Dicke model of 2 qubits with a direct dipole coupling

N = 2 qubits with Pauli matrices X, Y, Z couple to an untruncated mode through q = a + a† and y = ΣXᵢ/√N. In units of a's quantum,
H = a†a + ΣZᵢ + 0.6qy − 0.25y².
Enclose the ground energy E over all spin sectors, and ⟨q²⟩.

Bounds are rounded outwards (lower ones down, upper ones up), and product states' energies are rounded up. Gaps come from the printed numbers.

With |A|² = A†A, a†a = |a − a†|²/4 + q²/4 − 1/2, so the commuting coordinates x = (q, y) have the potential xᵀKx/4, with K = [1, 1.2; 1.2, −1]. The qubits' splitting is Δ = 2. If their total spin were an oscillator (Holstein–Primakoff), the squared frequencies would be the eigenvalues of diag(1, 2)(K + diag(0, 2)), so z² − 3z − 0.88 = 0 and z ≈ −0.269, 3.27. A negative root means that ⟨X⟩ = 0 is unstable at large N, so there is no estimate. A product state with ⟨X⟩ = 0, and each mode in its best Gaussian state, gives E ≤ −2.250. Ritz's method on 243 permutation-symmetric states about it gives E ≤ −2.441, a gain of C ≈ 0.191.

From below, subtract |A|²/4 for one operator A on each mode and each qubit, as if the ground state were a Gaussian in x.
For a: A = (a − a†) + 0.79q + 0.52y. Its commutator leaves (0.79 − 1)/2 = −0.105.
For a qubit: A = −icY + 1.72(X − y/√2) + (0.61q + 1.29y)/√2. Its own X has the weight 1.72 + (1.29 − 1.72)/2 = 1.505, so c = 2/1.505 ≈ 1.3289 makes the commutator supply Z. In the sum over the group, Σ(X − y/√N)² = N − y² and its cross terms cancel, so the group costs 2(c² + 1.72²)/4 ≤ 2.363.
Let W's rows be the linear forms in x that end each A. What is left of K is
K + diag(0, 1.72²) − WᵀW = [0.0038, 0.0023; 0.0023, 0.0239].
That is positive semidefinite, with the nonzero pivots 0.0038, 0.023, so E ≥ −0.105 − 2.363 = −2.468.

With more digits, and with parts of W left out:
restriction | lower bound | gap/C | time
no x in the mode's A (adiabatic) | −2.766 | 1.7 | 10 ms
W diagonal | −3.091 | 3.4 | 10 ms
no q in the qubits' A | −2.701 | 1.4 | 10 ms
no y in the mode's A | −2.544 | 0.54 | 10 ms
no restriction | −2.459 | 0.094 | 8 ms

Re-optimized squares give H + 0.05q² ≥ −2.379 and H − 0.05q² ≥ −2.568. Subtracting E ≤ −2.441 and dividing shows 1.24 ≤ ⟨q²⟩ ≤ 2.54 in the ground state, where a's vacuum has 1.

With one thing changed, and C taken afresh in each row:
change | product state's ⟨X⟩ | its energy | oscillator estimate | E | gap/C
mode–qubit couplings × 0.25 | 0 | −2.25000 | −2.30646 | [−2.27493, −2.27480] | 0.0052
× 0.5 | 0 | −2.25000 | −2.35297 | [−2.30460, −2.30368] | 0.017
× 0.75 | 0 | −2.2500 | −2.4713 | [−2.3606, −2.3562] | 0.041
× 1.5 | 0.845 | −2.654 | unstable | [−2.941, −2.807] | 0.88
× 2 | 0.948 | −3.699 | unstable | [−3.948, −3.733] | 6.3
each N × 4 | 0.504 | −8.335 | unstable | [−8.649, −8.589] | 0.24
each N × 20 | 0.56 | −40.963 | unstable | [−41.306, −41.110] | 1.3